Bounds on C₃¹⁶⁺ (isosceles triangle with apex angle 120°, R = 0.3 bohr) carried over from other molecules

Two electrons move in the continuum around fixed nuclei: C(1) and C(3) are each a distance R from C(2), at an angle of 120°, where R = 0.3. In atomic units Ĥ = h₁ + h₂ + 1/r₁₂, with h = −∇²/2 − 6/r_C(1) − 6/r_C(2) − 6/r_C(3). Energies omit the nuclear repulsion, 2·36/0.3 + 36/0.5196 ≈ 309.28. The point group is C2v, with C(1) at (0, 0.26, −0.05), C(2) at (0, 0, 0.10) and C(3) at (0, −0.26, −0.05). How well do certified results for other charges and sizes bound the energy E of its lowest singlet and triplet, with no new integral?

Bounds are rounded outwards (lower ones down, upper ones up), with L/κ and its weighted sum rounded down and the cost of missing charge up. Percentages come from the printed numbers.

Let another molecule have the certified lower bound L, and fit on some of these centres when enlarged κ times. Scaling gives κT − ΣZ/r + 1/r₁₂ ≥ L/κ with its charges Z, where T is the kinetic energy. Averaging over equivalent placings shares those charges out. From a library of solved molecules of comparable charge and size, a linear program picks some, with weights w that use no more repulsion than Ĥ has (Σw ≤ 1), and leave a share t = 1 − Σwκ ≥ 0 of T. If charges totalling z are missing once w is rounded down, they and tT are bounded like a hydrogenic atom, which costs z²/t for singlets and 5z²/(8t) for triplets. Then E is at least Σ wL/κ less that cost. Each row names a molecule, its charges and the centres that it is put on, and κ is the first two centres' distance here over that in the molecule (rounded up if irrational).

singlets of diatomics | L | κ | Z at C(1) | Z at C(2) | L/κ | w
Ne₂¹⁸⁺ (10, 10) on C(1), C(3) | −154.873 | 0.519615/0.4 ≈ 1.29904 | 10 | 0 | −119.222 | 0.333
NeO¹⁶⁺ (10, 8) on C(2), C(1) | −166.607 | 0.3/0.25 = 1.2 | 4 | 10 | −138.840 | 0.148
O₂¹⁴⁺ (8, 8) on C(1), C(2) | −109.081 | 0.3/0.4 = 0.75 | 4 | 8 | −145.442 | 0.148
FO¹⁵⁺ (9, 8) on C(2), C(1) | −121.353 | 0.3/0.4 = 0.75 | 4 | 9 | −161.804 | 0.368
weighted sum |  | 0.99718032 | 5.986 | 5.976 | −141.3186 | 0.997

With z = 2·0.014 + 0.024 and t = 0.00281968, E ≥ −141.3186 − 0.9590 = −142.2776.

singlets of up to three centres | L | κ | Z at C(1) | Z at C(2) | L/κ | w
B₃¹³⁺ (5, 5, 5) on C(1), C(2), C(3) | −74.656 | 0.3/0.4 = 0.75 | 5 | 5 | −99.542 | 0.378
B₃¹³⁺ (5, 5, 5) on C(1), C(2), C(3) | −58.189 | 0.3/0.6 = 0.5 | 5 | 5 | −116.378 | 0.421
Ne₂¹⁸⁺ (10, 10) on C(1), C(3) | −154.873 | 0.519615/0.4 ≈ 1.29904 | 10 | 0 | −119.222 | 0.2
weighted sum |  | 0.753808 | 5.995 | 3.995 | −110.4665 | 0.999

With z = 2·0.005 + 2.005 and t = 0.246192, E ≥ −110.4665 − 16.4922 = −126.9587. From above, the library's best singlet trial function for this shape, that of B₃¹³⁺ (5, 5, 5) on C(1), C(2), C(3), with κ = 0.75, has T ≤ 29.396, 1/r₁₂ ≤ 3.058 and Σ1/r ≥ 6.040 at C(1)/C(3) and 9.340 at C(2), so E ≤ 29.396/0.75² + (3.058 − 12·6.040 − 6·9.340)/0.75 ≤ −115.023.

triplets of diatomics | L | κ | Z at C(1) | Z at C(2) | L/κ | w
Ne₂¹⁸⁺ (10, 10) on C(1), C(3) | −146.584 | 0.519615/0.4 ≈ 1.29904 | 10 | 0 | −112.841 | 0.347
NeO¹⁶⁺ (10, 8) on C(2), C(1) | −137.239 | 0.3/0.25 = 1.2 | 4 | 10 | −114.366 | 0.131
FN¹⁴⁺ (9, 7) on C(2), C(1) | −99.947 | 0.3/0.4 = 0.75 | 3.5 | 9 | −133.263 | 0.174
FO¹⁵⁺ (9, 8) on C(2), C(1) | −110.450 | 0.3/0.4 = 0.75 | 4 | 9 | −147.267 | 0.346
weighted sum |  | 0.99796688 | 5.987 | 5.99 | −128.2800 | 0.998

With z = 2·0.013 + 0.01 and t = 0.00203312, E ≥ −128.2800 − 0.3985 = −128.6785.

triplets of up to three centres | L | κ | Z at C(1) | Z at C(2) | L/κ | w
B₃¹³⁺ (5, 5, 5) on C(1), C(2), C(3) | −66.310 | 0.3/0.4 = 0.75 | 5 | 5 | −88.414 | 0.685
B₃¹³⁺ (5, 5, 5) on C(1), C(2), C(3) | −54.247 | 0.3/0.6 = 0.5 | 5 | 5 | −108.494 | 0.114
Ne₂¹⁸⁺ (10, 10) on C(1), C(3) | −146.584 | 0.519615/0.4 ≈ 1.29904 | 10 | 0 | −112.841 | 0.2
weighted sum |  | 0.830558 | 5.995 | 3.995 | −95.5002 | 0.999

With z = 2·0.005 + 2.005 and t = 0.169442, E ≥ −95.5002 − 14.9765 = −110.4767. From above, the library's best triplet trial function for this shape, that of B₃¹³⁺ (5, 5, 5) on C(1), C(2), C(3), with κ = 0.75, has T ≤ 35.137, 1/r₁₂ ≤ 1.879 and Σ1/r ≥ 6.724 at C(1)/C(3) and 7.216 at C(2), so E ≤ 35.137/0.75² + (1.879 − 12·6.724 − 6·7.216)/0.75 ≤ −100.340.

Solving this system directly shows the losses. In brackets is each bound's distance from the direct upper bound, relative to the ionization energy (the ion's ground energy, from a separate trial function, less this level's upper bound: −59.691 + 115.327 = 55.636 for ¹A₁, −59.691 + 100.720 = 41.029 for ³B₂):

spin | direct enclosure | direct, without electron repulsion | carried lower bounds | carried upper bound
singlet | [−115.3272042, −115.3271485] | −119.410 (7.3%) | −142.2776 (48%), −126.9587 (21%) | −115.023 (0.55%)
triplet | [−100.7210446, −100.7209607] | −103.197 (6.0%) | −128.6785 (68%), −110.4767 (24%) | −100.340 (0.93%)

The carried bounds alone put the triplet at least 4.5463 above the singlet.